Lowest level of a pentomino with repulsive walls

· · A
B C D
E · ·

In the union of these 5 unit squares, a particle has the energy ∫|∇ψ|² + ∮αψ², so that ∂ψ/∂n + αψ = 0 on the boundary. Here α = 0.5 on every wall. Bound the lowest eigenvalue λ, in the continuum. Also bound s = ∫ψ² over the walls with α = 0.5, for the normalized ground state.

Bounds are rounded outwards (lower ones down, upper ones up). Gaps and the bounds on s come from the printed numbers.

A constant ψ gives λ ≤ (0.5×12)/5 = 6/5. Along a straight run of squares, the energy per unit probability is at least the lowest level of an interval with the same length and end coefficients.

direction | runs | length | α at the ends | level ≥
along x | A, E | 1 | 0.5, 0.5 | 0.9219
along x | BCD | 3 | 0.5, 0.5 | 0.2644
along y | AD, BE | 2 | 0.5, 0.5 | 0.4267
along y | C | 1 | 0.5, 0.5 | 0.9219

No square's two runs are cheaper than B's, so slicing gives λ ≥ 0.6911.

From above, try a piecewise bilinear ψ with these corner values:

 ·  · 12 12
13 18 18 16
16 18 18 13
12 12  ·  ·

Summed over A to E, ∫|∇ψ|² = (160 + 96 + 0 + 96 + 160)/6 = 256/3 and ∫ψ² = (7648 + 9552 + 11664 + 9552 + 7648)/36 = 11516/9. The integral of ψ² is 8080/3 where α = 0.5. So λ ≤ 3222/2879 ≤ 1.120.

Hersch's method gives each shared edge its own number p, and adds p∫ψ² over that edge to the energy on one side and −p∫ψ² on the other, which changes nothing in total. Each square then separates into intervals with these Robin coefficients at their ends (α at walls), and λ is at least the lowest square's level. The table gives each interval's two coefficients and its ground state, with rounded constants and coordinates measured within the square, and adds up the exact levels, each rounded down.

square | x ends: ground state | y ends: ground state | level ≥
A | (0.5, 0.5): cos(0.960x − 0.48) | (−0.245, 0.5): cos(0.349y + 0.61) | 0.9219 + 0.1220 = 1.0439
B | (0.5, −0.061): cos(0.596x − 0.70) | (0.245, 0.5): cos(0.830y − 0.29) | 0.3552 + 0.6882 = 1.0434
C | (0.061, 0.061): cos(0.348x − 0.17) | (0.5, 0.5): cos(0.960y − 0.48) | 0.1207 + 0.9219 = 1.0426
D | (−0.061, 0.5): cos(0.596x + 0.10) | (0.5, 0.245): cos(0.830y − 0.54) | 0.3552 + 0.6882 = 1.0434
E | (0.5, 0.5): cos(0.960x − 0.48) | (0.5, −0.245): cos(0.349y − 0.96) | 0.9219 + 0.1220 = 1.0439

Hence λ ≥ 1.0426, set by C. Subdividing tightens this. Each row below uses the optimal p on its grid for the lower bound, and Rayleigh–Ritz with piecewise biquadratic functions for the upper one. Graded parts grow as 1:3:5:… from both ends.

parts per side | numbers p | functions | lower | upper | gap/upper | time
1 | 4 | 33 | 1.0434 | 1.0488 | 0.51% | 8 ms
2 equal | 28 | 105 | 1.0463 | 1.0484 | 0.20% | 10 ms
4 graded | 136 | 369 | 1.04757 | 1.04815 | 0.055% | 20 ms
8 graded | 592 | 1377 | 1.04797 | 1.04813 | 0.015% | 60 ms
16 graded | 2464 | 5313 | 1.048079 | 1.048118 | 0.0037% | 0.2 s

If α = 0.5 is changed to β, the old ground state shows that the new level is at most 1.048118 + (β − 0.5)s.

β | lower | upper | hence
0.25 | 0.55910 | 0.55913 | s ≤ 1.96
0.45 | 0.95514 | 0.95521 | s ≤ 1.86
0.55 | 1.1387 | 1.1388 | s ≥ 1.81
0.75 | 1.4806 | 1.4809 | s ≥ 1.72

The best biquadratic trial state has s = 1.84, with 21.2% along the top of BC, 21.2% along the bottom of CD, 15.6% along the left of BE, 15.6% along the right of AD and 26.5% along the other four (rounding makes the sum 100.1%).